Binary alloy on the bcc lattice, with V₁, V₂, V₃ and Y

The infinite bcc lattice consists of the integer points (x, y, z) with all three coordinates even or all odd, with metric R² = x² + y² + z². Each site has an occupation n = 0 or 1, and H = Σ V nᵢnⱼ + Σ Y nᵢnⱼnₖnₗ, counting each pair once, with couplings labelled by symmetry class. A solute atom has n = 1, and a host atom n = 0. Y acts on every image of the tetrahedron (0,0,0), (2,0,0), (1,−1,1), (1,1,1) (6 per site).

class | R² | example | pairs per site
1 | 3 | (0,0,0) to (1,1,1) | 4
2 | 4 | (0,0,0) to (2,0,0) | 3
3 | 8 | (0,0,0) to (2,2,0) | 6

Bound the least energy per site E₀ at each concentration θ from 0 to 1, for (V₁, V₂, V₃, Y) = (5, 3, −2, 1), (10, −3, −5, 3), (5, 2, −1, −2), (4, 3, −2, −2), (4, −1, −1, −1), (10, −4, 2, 1), (10, −2, 2, −5), (8, −6, 3, −2) and (10, −2, 1, 2).

With spatial averages θ = ⟨n⟩, P = ⟨nᵢnⱼ⟩ and U = ⟨nᵢnⱼnₖnₗ⟩, the energy per site is E = 4V₁P₁ + 3V₂P₂ + 6V₃P₃ + 6YU. An inequality that holds in every state of a small cluster can be averaged over all the cluster's symmetry images. That makes it a linear constraint on these moments in any configuration, periodic or not. Below, a, b, c, … are the values on a cluster's sites, in order, and brackets give the classes of their pairs. Coexisting domains of two structures attain the chord between their points (θ, E). Kanamori's method proves a chord to be E₀ by writing E minus the chord as a sum of nonnegative terms.

For (5, 3, −2, 1), E = 20P₁ + 9P₂ − 12P₃ + 6U. A search of periodic cells suggests these structures, with moments (θ, P₁, P₂, P₃, U):
I: the pure host; (0, 0, 0, 0, 0); E = 0
II: solute atoms only where x + y + z ≡ 0 mod 4 (4-site cell, D0₃ order); (1/4, 0, 0, 1/4, 0); E = −3
III: solute atoms only where x ≡ 0 mod 2 (2-site cell, B2 order); (1/2, 0, 1/2, 1/2, 0); E = −3/2
IV: host atoms only where x + y + z ≡ 0 mod 4 (4-site cell, D0₃ order); (3/4, 1/2, 1/2, 3/4, 0); E = 11/2
V: the pure solute; (1, 1, 1, 1, 1); E = 23

On the pair a (0,0,0), b (2,2,0) [in class 3], L₁ = ⟨b(1−a)⟩ = θ − P₃ ≥ 0.
Chord I–II is exact, as E + 12θ = 12L₁ + 20P₁ + 9P₂ + 6U ≥ 0.
On the tetrahedron a (0,0,0), b (2,0,0), c (1,−1,1), d (1,1,1) [ac, ad, bc, bd in class 1; ab, cd in 2], the integer N = a+b+c+d has ⟨N⟩ = 4θ and ⟨N²⟩ = 4θ + 8P₁ + 4P₂, so (N−1)(N−2) ≥ 0 gives L₂ = 1 − 4θ + 4P₁ + 2P₂ ≥ 0.
Chord II–III is exact, as E − (6θ − 9/2) = 12L₁ + (9/2)L₂ + 2P₁ + 6U ≥ 0.
On (0,0,0), (1,1,1) [in class 1], L₃ = ⟨(1−a)(1−b)⟩ = 1 − 2θ + P₁ ≥ 0.
On the sites of L₂, N = a+b+c+d has ⟨N⟩ = 4θ and ⟨N²⟩ = 4θ + 8P₁ + 4P₂, so (N−2)(N−3) ≥ 0 gives L₄ = 3 − 8θ + 4P₁ + 2P₂ ≥ 0.
Chord III–IV is exact, as E − (28θ − 31/2) = 12L₁ + 2L₃ + (9/2)L₄ + 6U ≥ 0.
On (0,0,0), (2,0,0) [in class 2], L₅ = ⟨(1−a)(1−b)⟩ = 1 − 2θ + P₂ ≥ 0.
On the tetrahedron a (0,0,0), b (2,0,0), c (1,−1,1), d (1,1,1), add these lines, whose means follow the arrows:
  2(a + b + c + d) → 8θ
  −(ac + ad + bc + bd) → −4P₁
  −4(ab + cd) → −8P₂
  4abcd → 4U
Over 2⁴ states the least sum is 0, so L₆ = 2θ − P₁ − 2P₂ + U ≥ 0.
Chord IV–V is exact, as E − (70θ − 47) = 12L₁ + 26L₃ + 21L₅ + 6L₆ ≥ 0.

The formation energies E − 23θ are −35/4 (II), −13 (III) and −47/4 (IV). A linear program at fixed θ also bounds E₀, starting from the range that the one-site moment leaves each term alone (Fréchet's inequalities). The table gives its bound at the θ of II, III and IV as larger clusters are admitted, and the worst gap there, relative to the 49/8 by which III beats a random arrangement with the same θ, which has E = 37/8.

θ | 1/4 | 1/2 | 3/4 | gap
each term alone (Fréchet) | −3 | −6 | 11/2 | 73%
plus L on ≤ 4 sites | −3 | −3/2 | 11/2 | 0

For (10, −3, −5, 3), E = 40P₁ − 9P₂ − 30P₃ + 18U. The candidates are:
I: θ = 0, E = 0
III: θ = 1/2, E = −39/2
IV: θ = 3/4, E = −7
V: θ = 1, E = 19

Chord I–III is exact, as E + 39θ = 30L₁ + (9/2)L₆ + (89/2)P₁ + (27/2)U ≥ 0.
Chord III–IV is exact, as E − (50θ − 89/2) = 30L₁ + (89/2)L₃ + (9/2)L₆ + (27/2)U ≥ 0.
Chord IV–V is exact, as E − (104θ − 85) = 30L₁ + 58L₃ + 27L₅ + 18L₆ ≥ 0.
The formation energies E − 19θ are −29 (III) and −85/4 (IV).

For (5, 2, −1, −2), E = 20P₁ + 6P₂ − 6P₃ − 12U. The candidates are:
I: θ = 0, E = 0
II: θ = 1/4, E = −3/2
III: θ = 1/2, E = 0
V: θ = 1, E = 8

On the sites of L₆, add:
  ac + ad + bc + bd → 4P₁
  −4abcd → −4U
Over 2⁴ states the least sum is 0, so L₇ = P₁ − U ≥ 0.
Chord I–II is exact, as E + 6θ = 6L₁ + 12L₇ + 8P₁ + 6P₂ ≥ 0.
On the sites of L₆, add:
  −(a + b + c + d) → −4θ
  ac + ad + bc + bd → 4P₁
  ab + cd → 2P₂
  −3abcd → −3U
Over 2⁴ states the least sum is −1, so L₈ = 1 − 4θ + 4P₁ + 2P₂ − 3U ≥ 0.
Chord II–III is exact, as E − (6θ − 3) = 6L₁ + (5/3)L₂ + 8L₇ + (4/3)L₈ ≥ 0.
Chord III–V is exact, as E − (16θ − 8) = 6L₁ + 5L₃ + 3L₇ + 3L₈ ≥ 0.
The formation energies E − 8θ are −7/2 (II) and −4 (III). At θ = 1/2 the linear program's bound, with Fréchet's inequalities always kept, drops from 0 to −1 without L₈. No other single L matters there.

For (4, 3, −2, −2), E = 16P₁ + 9P₂ − 12P₃ − 12U. The candidates are:
I: θ = 0, E = 0
II: θ = 1/4, E = −3
VI: solute atoms only where x + y + z ≡ 0, 1 mod 4 (4-site cell, B32 order); (1/2, 1/4, 0, 1/2, 0); E = −2
V: θ = 1, E = 1

Chord I–II is exact, as E + 12θ = 12L₁ + 12L₇ + 4P₁ + 9P₂ ≥ 0.
Chord II–VI is exact, as E − (4θ − 4) = 12L₁ + 4L₈ + P₂ ≥ 0.
Chord VI–V is exact, as E − (6θ − 5) = 12L₁ + L₅ + 4L₈ ≥ 0.
The formation energies E − θ are −13/4 (II) and −5/2 (VI). At θ = 1/2 the linear program's bound drops from −2 to −5 without L₈. No other single L matters there.

For (4, −1, −1, −1), E = 16P₁ − 3P₂ − 6P₃ − 6U. The candidates are:
I: θ = 0, E = 0
III: θ = 1/2, E = −9/2
V: θ = 1, E = 1

Chord I–III is exact, as E + 9θ = 6L₁ + (3/2)L₆ + (15/2)L₇ + 10P₁ ≥ 0.
Chord III–V is exact, as E − (11θ − 10) = 6L₁ + 10L₃ + (3/2)L₆ + (15/2)L₇ ≥ 0.

For (10, −4, 2, 1), E = 40P₁ − 12P₂ + 12P₃ + 6U. The candidates are:
I: θ = 0, E = 0
VII: solute atoms only where z ≡ 0 mod 3 (3-site cell, C11b order); (1/3, 0, 2/9, 1/9, 0); E = −4/3
III: θ = 1/2, E = 0
VIII: host atoms only where z ≡ 0 mod 3 (3-site cell, C11b order); (2/3, 1/3, 5/9, 4/9, 1/9); E = 38/3
IX: host atoms only where 2x + z ≡ 0 mod 5 (5-site cell, space group I4/m); (4/5, 3/5, 2/3, 3/5, 1/3); E = 126/5
V: θ = 1, E = 46

On the tetrahedron a (0,0,0), b (2,0,0), c (0,2,0), d (0,0,2) [ab, ac, ad in 2; bc, bd, cd in 3], N = b+c+d−a has ⟨N⟩ = 2θ and ⟨N²⟩ = 4θ − 6P₂ + 6P₃, so N(N−1) ≥ 0 gives L₉ = θ − 3P₂ + 3P₃ ≥ 0.
Chord I–VII is exact, as E + 4θ = 4L₉ + 40P₁ + 6U ≥ 0.
On (0,0,0), (2,0,0), (0,2,0) [ab, ac in 2; bc in 3], (b+c−a)(b+c−a−1) ≥ 0 gives L₁₀ = θ − 2P₂ + P₃ ≥ 0.
On the rhombus a (1,−1,−1), b (0,0,0), c (2,0,0), d (1,1,1) [ab, ac, bd, cd in 1; bc in 2; ad in 3], N = a+b+c+d has ⟨N⟩ = 4θ and ⟨N²⟩ = 4θ + 8P₁ + 2P₂ + 2P₃, so (N−1)(N−2) ≥ 0 gives L₁₁ = 1 − 4θ + 4P₁ + P₂ + P₃ ≥ 0.
Chord VII–III is exact, as E − (8θ − 4) = 8L₁₀ + 4L₁₁ + 24P₁ + 6U ≥ 0.
On the sites of L₁₁, N = a+b+c+d has ⟨N⟩ = 4θ and ⟨N²⟩ = 4θ + 8P₁ + 2P₂ + 2P₃, so (N−2)(N−3) ≥ 0 gives L₁₂ = 3 − 8θ + 4P₁ + P₂ + P₃ ≥ 0.
Chord III–VIII is exact, as E − (76θ − 38) = 14L₃ + 6L₆ + 4L₁₀ + 8L₁₂ ≥ 0.
On the centred tetrahedron a (0,0,0), b (2,2,0), c (1,1,1), d (2,0,2), e (0,2,2) [ac, bc, cd, ce in 1; ab, ad, ae, bd, be, de in 3], N = a+b+c+d+e has ⟨N⟩ = 5θ and ⟨N²⟩ = 5θ + 8P₁ + 12P₃, so (N−3)(N−4) ≥ 0 gives L₁₃ = 6 − 15θ + 4P₁ + 6P₃ ≥ 0.
Chord VIII–IX is exact, as E − (94θ − 50) = 38L₃ + 6L₆ + 2L₁₃ ≥ 0.
On the sites of L₁, L₁₄ = ⟨(1−a)(1−b)⟩ = 1 − 2θ + P₃ ≥ 0.
Chord IX–V is exact, as E − (104θ − 58) = 46L₃ + 6L₆ + 12L₁₄ ≥ 0.
The formation energies E − 46θ are −50/3 (VII), −23 (III), −18 (VIII) and −58/5 (IX). At θ = 1/2 the linear program's bound drops from 0 to −1/12 without L₁₀. No other single L matters there.

For (10, −2, 2, −5), E = 40P₁ − 6P₂ + 12P₃ − 30U. The candidates are:
I: θ = 0, E = 0
X: solute atoms only where 2x + z ≡ 0 mod 5 (5-site cell, space group I4/m); (1/5, 0, 1/15, 0, 0); E = −2/5
VII: θ = 1/3, E = 0
III: θ = 1/2, E = 3
V: θ = 1, E = 16

Chord I–X is exact, as E + 2θ = 30L₇ + 2L₉ + 10P₁ + 6P₃ ≥ 0.
On the sites of L₁₃, N = a+b+c+d+e has ⟨N⟩ = 5θ and ⟨N²⟩ = 5θ + 8P₁ + 12P₃, so (N−1)(N−2) ≥ 0 gives L₁₅ = 1 − 5θ + 4P₁ + 6P₃ ≥ 0.
Chord X–VII is exact, as E − (3θ − 1) = 30L₇ + 2L₉ + L₁₅ + 6P₁ ≥ 0.
On a (1,1,−1), b (0,0,0), c (2,0,0), d (0,2,0), e (1,1,1), add:
  −2(a + c + d + e) → −8θ
  2(ac + ad + ce + de) + ab + be → 10P₁
  2ae → 2P₂
  2cd → 2P₃
  −4(abce + abde) → −8U
Over 2⁵ states the least sum is −2, so L₁₆ = 1 − 4θ + 5P₁ + P₂ + P₃ − 4U ≥ 0.
Chord VII–III is exact, as E − (18θ − 6) = (34/3)L₇ + 6L₁₀ + (4/3)L₁₁ + (14/3)L₁₆ ≥ 0.
Chord III–V is exact, as E − (26θ − 10) = 4L₃ + 6L₇ + 6L₁₀ + 6L₁₆ ≥ 0.
The formation energies E − 16θ are −18/5 (X), −16/3 (VII) and −5 (III). At θ = 1/2 the linear program's bound drops from 3 to 199/78 without L₁₀. No other single L matters there.

For (8, −6, 3, −2), E = 32P₁ − 18P₂ + 18P₃ − 12U. The candidates are:
I: θ = 0, E = 0
VII: θ = 1/3, E = −2
III: θ = 1/2, E = 0
V: θ = 1, E = 20

Chord I–VII is exact, as E + 6θ = 12L₇ + 6L₉ + 20P₁ ≥ 0.
Chord VII–III is exact, as E − (12θ − 6) = (20/3)L₇ + 12L₁₀ + (14/3)L₁₁ + (4/3)L₁₆ ≥ 0.
On the sites of L₁₆, add:
  −b − 2(c + d) − 3(a + e) → −11θ
  ab + ac + ad + be + ce + de → 6P₁
  2ae → 2P₂
  cd → P₃
  −(abce + abde) → −2U
Over 2⁵ states the least sum is −4, so L₁₇ = 4 − 11θ + 6P₁ + 2P₂ + P₃ − 2U ≥ 0.
Chord III–V is exact, as E − (40θ − 20) = (22/5)L₃ + (66/5)L₁₀ + (6/5)L₁₆ + (18/5)L₁₇ ≥ 0.
The formation energies E − 20θ are −26/3 (VII) and −10 (III). At θ = 1/2 the linear program's bound drops from 0 to −59/39 without L₁₀. No other single L matters there.

For (10, −2, 1, 2), E = 40P₁ − 6P₂ + 6P₃ + 12U. The candidates are:
I: θ = 0, E = 0
VII: θ = 1/3, E = −2/3
III: θ = 1/2, E = 0
XI: host atoms only at (0,0,0), (2,0,0), (0,2,0), with periods (2,2,2), (2,−2,2), (−2,2,2) (8-site cell, space group Im-3m); (5/8, 1/4, 1/2, 1/2, 0); E = 10
IV: θ = 3/4, E = 43/2
XII: host atoms only at (0,0,0), (2,2,0), (−1,3,1), (0,−2,2), (−2,0,2), (1,1,3), with periods (4,4,0), (4,0,4), (0,4,4) (32-site cell, space group Fd-3m); (13/16, 5/8, 5/8, 11/16, 1/4); E = 227/8
XIII: host atoms only where x − 4y + z ≡ 0 mod 12 (6-site cell, space group C2/m); (5/6, 2/3, 2/3, 25/36, 1/3); E = 185/6
XIV: host atoms only at (0,0,0), with periods (2,2,2), (2,−2,2), (−2,2,2) (8-site cell, space group Im-3m); (7/8, 3/4, 3/4, 3/4, 1/2); E = 36
V: θ = 1, E = 52

Chord I–VII is exact, as E + 2θ = 2L₉ + 40P₁ + 12U ≥ 0.
Chord VII–III is exact, as E − (4θ − 2) = 4L₁₀ + 2L₁₁ + 32P₁ + 12U ≥ 0.
Chord III–XI is exact, as E − (80θ − 40) = 22L₃ + 6L₆ + 6L₁₂ + 6U ≥ 0.
On the octahedron a (1,1,−1), b (0,0,0), c (2,0,0), d (0,2,0), e (2,2,0), f (1,1,1) [ab, ac, ad, ae, bf, cf, df, ef in 1; af, bc, bd, ce, de in 2; be, cd in 3], N = a+b+c+d+e+f has ⟨N⟩ = 6θ and ⟨N²⟩ = 6θ + 16P₁ + 10P₂ + 4P₃, so (N−4)(N−5) ≥ 0 gives L₁₈ = 10 − 24θ + 8P₁ + 5P₂ + 2P₃ ≥ 0.
On the octahedron a (1,1,−1), b (0,0,0), c (2,0,0), d (0,2,0), e (2,2,0), f (1,1,1), add:
  −(b + c + d + e) → −4θ
  −af → −P₂
  be + cd → 2P₃
  abcf + abdf + acef + adef → 4U
Over 2⁶ states the least sum is −2, so L₁₉ = 2 − 4θ − P₂ + 2P₃ + 4U ≥ 0.
On a (1,1,−1), b (0,0,0), c (2,0,0), d (0,2,0), e (1,−1,1), f (−1,1,1), g (1,1,1), k (0,0,2), add:
  −2(b + g) − 4(a + c + d + e + f + k) → −28θ
  ab + ac + ad + be + bf + ce + cg + df + dg + ek + fk + gk − 2bg → 10P₁
  ae + af + cd + ck + dk + ef → 6P₃
  abcg + abdg + bceg + bdfg + begk + bfgk → 6U
Over 2⁸ states the least sum is −12, so L₂₀ = 6 − 14θ + 5P₁ + 3P₃ + 3U ≥ 0.
Chord XI–IV is not proved: E − (92θ − 524/11) = (416/11)L₃ + (30/11)L₆ + (3/11)L₁₈ + (21/11)L₁₉ + (6/11)L₂₀ ≥ 0 falls 3/22 short, at moments (8/11, 5/11, 6/11, 6/11, 1/11) for which no structure was found.
Chord IV–XII is exact, as E − (110θ − 61) = 28L₃ + 3L₅ + 12L₆ + 3L₁₈ ≥ 0.
On a (1,1,−1), b (0,0,0), c (2,0,0), d (0,2,0), e (2,2,0), f (1,−1,1), g (−1,1,1), k (1,1,1), l (0,0,2), m (2,0,2), add:
  5k + 3b + g − 2(d + l) → 5θ
  −(ab + ac + ae + bf + bg + cf + dk + fm + kl) − 2(bk + ck) → −13P₁
  −(bc + bd + bl) − 2(ak + fk + gk) → −9P₂
  af + ag + cd + cl + dl + em + fg → 7P₃
  al + df − (eg + gm) → 0, in a further class 4, with R² = 11
  abck + abdk + acek + bcfk + bdgk + bfkl + bgkl + cfkm → 8U
Over 2¹⁰ states the least sum is −3, so L₂₁ = 3 + 5θ − 13P₁ − 9P₂ + 7P₃ + 8U ≥ 0.
Chord XII–XIII is not proved: E − (118θ − 473/7) = (328/7)L₃ + 9L₅ + (52/7)L₆ + L₁₈ + (4/7)L₂₁ ≥ 0 falls 1/14 short, at moments (23/28, 9/14, 9/14, 19/28, 2/7) for which no structure was found.
Chord XIII–XIV is not proved: E − (124θ − 508/7) = (384/7)L₃ + 14L₅ + (52/7)L₆ + 2L₁₄ + (4/7)L₂₁ ≥ 0 falls 1/14 short, at moments (6/7, 5/7, 5/7, 5/7, 3/7) for which no structure was found.
Chord XIV–V is exact, as E − (128θ − 76) = 52L₃ + 18L₅ + 12L₆ + 6L₁₄ ≥ 0.
The formation energies E − 52θ are −18 (VII), −26 (III), −45/2 (XI), −35/2 (IV), −111/8 (XII), −25/2 (XIII) and −19/2 (XIV).

The searches whose results were kept took 3 s.